Do 3sσ and 4fσ cross in NaF¹⁹⁺?

An electron in ℝ³ has H = −½Δ − 11/r_A − 9/r_B in atomic units, with A and B fixed R apart. In ξ = (r_A+r_B)/R and η = (r_B−r_A)/R, the level 3sσ has axial angular momentum m = 0, 2 nodes in ξ and no node in η, and 4fσ has m = 0, no node in ξ and 3 nodes in η (the names are those of the united atom). Are their energies E(R) ever equal?

Bounds are rounded outwards (lower ones down, upper ones up). The column "apart by at least" and the percentage come from the printed bounds.

3sσ starts from charge 20's 3s as −200/9 + (8800/9)R². At large R, 3sσ becomes A's n = 3 parabolic state with n₁ = 2, n₂ = 0, at −121/18. There it is about −121/18 − 9/R + 81/(11R²).
4fσ starts from charge 20's 4f as −25/2 − (55/14)R². 1sσ, 2pσ, 3dσ and 4fσ never cross, so at large R they end at −121/2 (n = 1 on A), −81/2 (n = 1 on B), −121/8 (n = 2 on A) and −81/8 (n = 2 on B), 4fσ with parabolic numbers n₁ = 0, n₂ = 1. There it is about −81/8 − 11/R − 11/(3R²).
These series put 3sσ lower at small R and 4fσ lower at large R.

With E = −2p²/R², 2r_Ar_B(H−E) is the sum of X = −∂(ξ²−1)∂ + p²(ξ²−1) − 20Rξ on ξ > 1 and Y = −∂(1−η²)∂ + p²(1−η²) − 2Rη on |η| < 1. 3sσ pairs X's third eigenvalue α with Y's lowest β, and 4fσ the lowest with the fourth. As α + β grows with p and vanishes at the level, a level is above a trial energy exactly when its α + β > 0 there. On Laguerre and Legendre series, X and Y are diagonal plus a sum of squares. Dropping the squares beyond a cut gives exact floors under α and β, and zeroing the coefficients beyond it gives ceilings.
At R = 0.4 and p = 1.05, 3sσ has α ≤ −1.8 and β ≤ 0.6, so α + β ≤ −1.2; 4fσ has α ≥ −12.1 and β ≥ 12.5, so α + β ≥ 0.4. So 3sσ < −2(1.05/0.4)² < 4fσ.
At R = 0.7 and p = 1.9, 3sσ has α ≥ 0.5 and β ≥ 1.6, so α + β ≥ 2.1; 4fσ has α ≤ −14.3 and β ≤ 13.9, so α + β ≤ −0.4. So 4fσ < −2(1.9/0.7)² < 3sσ.
Hence they cross between 0.4 and 0.7. At 0.7, cuts at N Laguerre and L Legendre terms give:
N | L | 4fσ | 3sσ | apart by at least | time
4 | 5 | [−18.2, −15.5] | [−13.2, −13.1] | 2.3 | 5 ms
4 | 7 | [−15.63, −15.61] | [−13.12, −13.10] | 2.49 | 5 ms

Bisecting [0.4, 0.7], with cuts that enclose each level to 1/30 of their difference before rounding:
R | 3sσ | 4fσ | lower | N, L (each the larger of the two levels')
0.5 | [−14.40, −14.38] | [−13.79, −13.78] | 3sσ | 4, 6
0.6 | [−13.71, −13.68] | [−14.60, −14.56] | 4fσ | 4, 6
0.55 | [−14.02, −14.01] | [−14.15, −14.14] | 4fσ | 4, 7
0.52 | [−14.24, −14.23] | [−13.93, −13.91] | 3sσ | 4, 6
0.54 | [−14.090, −14.088] | [−14.067, −14.066] | 3sσ | 5, 8
0.545 | [−14.054, −14.053] | [−14.107, −14.105] | 4fσ | 5, 7
0.542 | [−14.0747, −14.0745] | [−14.0819, −14.0817] | 4fσ | 5, 8
0.541 | [−14.0818, −14.0816] | [−14.0741, −14.0740] | 3sσ | 5, 8
A crossing lies in [0.541, 0.542], a range of 0.18%. The product RE falls as R grows, by the virial theorem, so the energy there is between 0.542×(−14.075)/0.541 ≥ −14.102 and 0.541×(−14.081)/0.542 ≤ −14.055, using long cuts for 3sσ's floor at 0.542 and its ceiling at 0.541.

There, uncertified, 3sσ has kinetic energy 10.2, ⟨ξ⟩ = 2.42 and ⟨η⟩ = 0.45 in its eigenfunctions of X and Y, and 4fσ has 18.3, 2.21 and −0.02, so the slopes differ by 8.1/0.541 ≈ 15. Both have m = 0, yet the non-crossing rule fails, because α is a further conserved quantity: about −1.04 for 3sσ and −13.0 for 4fσ.

Since RE falls, on a stretch [x, y] the difference 3sσ − 4fσ is at least (y × 3sσ's floor at y − x × 4fσ's ceiling at x)/y:
on [1.06, 1.5], (1.06×18.6 − 1.5×10.7)/1.5 ≥ 2.44;
on [0.81, 1.06], (0.81×16.8 − 1.06×11.7)/1.06 ≥ 1.13;
on [0.71, 0.81], (0.71×15.7 − 0.81×12.6)/0.81 ≥ 1.16;
on [0.7, 0.71], (0.7×15.6 − 0.71×13.1)/0.71 ≥ 2.28.
That excludes a crossing from 0.7 to 1.5.